Borromean windows of AAAAAA and its parts, in two-Yukawa wells

Particles move in the three-dimensional continuum at zero total momentum, with H = Σkᵢpᵢ² + gΣxᵢⱼ v(rᵢⱼ), p = −i∇ and v(r) = 2.5 exp(−2r)/r − exp(−r)/r. Here k = ħ²/2m is 1/2 for A, and x is 1 for AA. Like particles are bosons. For AAA, AAAA, AAAAA and AAAAAA, numbered as written, bound the critical g above which H has negative spectrum. Which can be bound while none of their parts is?

Bounds are rounded outwards (lower ones down, upper ones up), which can only narrow a proved window. The table's ratios come from the printed bounds, and are also rounded outwards.

Counting nodes at zero energy shows that p² + gv first binds at g₀ ∈ [7.5426, 7.5427]. So a pair binds at g₀(kᵢ + kⱼ)/x, which is in [7.542, 7.543] for AA.
If the kinetic energy T is at least Σaᵢⱼpᵢⱼ², with each pᵢⱼ conjugate to rᵢⱼ, then H ≥ 0 for g ≤ g₀ min(a/x). The naive shares (kᵢ + kⱼ)/(number of bodies − 1) drop each pair's overall motion, and Hall and Post's (kᵢ + kⱼ)(mᵢ + mⱼ)/Σm do not. Shares and their equations are exact rationals, used unrounded, and decimals of a/x are rounded down. In the other direction, a trial state has negative energy above g = ⟨T⟩/⟨−Σxv⟩.

AAA. For AA, the naive a/x = 1/2 gives 3.771, and Hall and Post's 2/3 gives 5.028.

AAAA. For AA, the naive a/x = 1/3 gives 2.514, and Hall and Post's 1/2 gives 3.771.

AAAAA. For AA, the naive a/x = 1/4 gives 1.885, and Hall and Post's 2/5 gives 3.017.

AAAAAA. For AA, the naive a/x = 1/5 gives 1.508, and Hall and Post's 1/3 gives 2.514.

Sums of correlated Gaussians (their number and time in brackets) give upper bounds. The last column is the critical g relative to the g at which one of the cluster's pairs first binds, so it is at most 1.
cluster | critical g ≥ | ≤, small basis | ≤, large basis | ratio
AAA | 5.028 | 6.190 (8, 0.3 s) | 6.128 (32, 4.7 s) | [0.666, 0.813]
AAAA | 3.771 | 5.045 (6, 1.2 s) | 4.985 (28, 33 s) | [0.499, 0.661]
AAAAA | 3.017 | 4.268 (5, 10 s) | 4.190 (12, 61 s) | [0.399, 0.556]
AAAAAA | 2.514 | 3.668 (4, 83 s) | 3.619 (7, 185 s) | [0.333, 0.480]
AAA is bound with no bound part for 6.128 < g ≤ 7.542. AAAA is bound with no bound part for 4.985 < g ≤ 5.028. AAAAA has negative spectrum before any pair does, but AAAA is only excluded up to 3.771, so which of them binds first is undecided. AAAAAA has negative spectrum before any pair does, but AAAAA is only excluded up to 3.017, so which of them binds first is undecided.